Two qubits with Heisenberg exchange, and one mode with longitudinal coupling

With Pauli matrices X, Y, Z and an untruncated oscillator a, in units of a's quantum,
H = 0.25(Z₁ + Z₂) − 0.25(X₁X₂ + Y₁Y₂ + Z₁Z₂) + a†a + (Z₁ − Z₂)(a + a†).
Bound the ground energy E from below, by sums of squares and by constraints on the ground state's moments.

Bounds are rounded outwards (lower ones down, upper ones up). Gaps and percentages come from the printed numbers, unless stated otherwise.

H is real and commutes with Z₁Z₂ and the relabelling (2 → 1, 1 → 2, a → −a). A Ritz state with up to 20 quanta gives E ≤ −3.76693, which is S ≈ 3.02 below the uncoupled level at −0.750. Dropping the square A†A with A = Z₁ − Z₂ + a leaves −2 + 0.25(Z₁ + Z₂) − 0.25(X₁X₂ + Y₁Y₂) + 1.75Z₁Z₂, so E ≥ −4.2500, a gap of 0.16 S.

Any other squares A†A may be dropped too, if what remains acts on the qubits alone. Letting A combine a, a† and qubit operators of the same symmetry gives −3.8757, closing 77% of that gap. Further terms in A, the best pair first, with the runners-up in brackets:
X₁X₂a and X₁X₂a†: −3.7967, 94% closed (in their place, the pair with Y₁Y₂a would reach about −3.7967 and that with Z₁Z₂a −3.8757).

Rounded, such a certificate is H = R + Σ Qᵢⱼvᵢ†vⱼ, with Q positive semidefinite and given by its lower triangle:
v = (Z₁ − Z₂, i(X₁Y₂ − Y₁X₂), a, a†, X₁X₂a, X₁X₂a†),
Q = [0.505; 0.066, 0.505; 0.484, 0.016, 0.485; 0.016, 0.016, 0, 0.015; 0.016, 0.484, −0.014, 0, 0.485; 0.016, 0.016, 0, 0.014, 0, 0.015].
Expanding reproduces H's terms with oscillators, here up to adjoints and relabelling:
Z₁a: 0.484 + 0.016 + 0.484 + 0.016 = 1
a†a: 0.485 + 0.015 + 0.485 + 0.015 = 1
iX₁Y₂a: −0.016 + 0.016 − 0.016 + 0.016 = 0
X₁X₂a†a: −2·0.014 + 2·0.014 = 0
What remains is R = −2.05 + 0.25(Z₁ + Z₂) − 0.014(X₁X₂ − Y₁Y₂) + 1.77Z₁Z₂, whose lowest eigenvalue gives E ≥ −3.82. This short version closes 89% of the first gap.

Allowing every A that is linear in the oscillator is the same as minimizing ⟨H⟩ over moments of degree 2 with all ⟨A†A⟩ ≥ 0, and gives −3.7967. An eigenstate also has ⟨[H, O]⟩ = 0, which that optimum violates. For example, with shares from unrounded bounds:
[H, Z₁a] = −1 + Z₁Z₂ − Z₁a − 0.5i(X₁Y₂a − Y₁X₂a) has the mean 0.10. Imposed alone, it closes 38% of what is left.
[H, iX₁Y₂a] = −X₁X₂ − Y₁Y₂ − 0.5(Z₁a − Z₂a) + 0.5(X₁X₂a − Y₁Y₂a) − iX₁Y₂a − 2(X₁X₂a² + X₁X₂a†a + Y₁Y₂a² + Y₁Y₂a†a) has the mean −0.10. Imposed alone, it closes under 1% of what is left.
A ground state has ⟨O†[H, O]⟩ ≥ 0 as well, since O cannot lower its energy. One case limits the fourth moment:
O = a²: ⟨2(Z₁a†²a − Z₂a†²a) + 2a†²a²⟩ ≤ 0.

In the table O runs over the products whose commutator fits the degree, and ⟨Oᵢ†[H, Oⱼ]⟩ is a positive matrix.
constraints | moments | lower bound | gap/S | time
degree 2: squares | 17 | −3.7967 | 0.0099 | 20 ms
and [H, O] | 17 | −3.7718 | 0.0016 | 10 ms
and O†[H, O] | 17 | −3.7718 | 0.0016 | 40 ms
degree 4: squares alone | 38 | −3.7967 | 0.0099 | 30 ms
and O†[H, O] for O = a² | 38 | −3.7715 | 0.0015 | 20 ms
and [H, O] | 38 | −3.7683 | 4.5e-4 | 20 ms
and O†[H, O] | 38 | −3.76787* | 3.1e-4 | 50 ms
*Proved, but the solver was too inaccurate to tell whether these constraints give more.
Squares of degree 4 alone gain nothing, as their quartic terms cannot cancel. The solver's residuals are bounded with the ground state's ‖aᵏψ‖ ≤ 2ᵏ, which follows from taking those powers for O. Maximizing ⟨H⟩ under the last row's constraints gives E ≤ −3.7650 with no trial state.

With ⟨H⟩ held below the Ritz bound, the sixth row encloses these moments of the equal mixture of ground states:
moment | first row's optimum (uncertified) | proved
⟨Z₁⟩ | within 1e-4 of 0 | [−0.0005, 0.0004]
⟨X₁X₂⟩ | 0.125 | [0.067, 0.076]
⟨Y₁Y₂⟩ | 0.125 | [0.067, 0.076]
⟨Z₁Z₂⟩ | −1.000 | [−1.0000, −0.9991]
⟨Z₁a⟩ | −1.977 | [−2.00, −1.97]
⟨a²⟩ | 3.954 | [3.95, 3.99]
⟨a†a⟩ | 3.923 | [3.92, 3.98]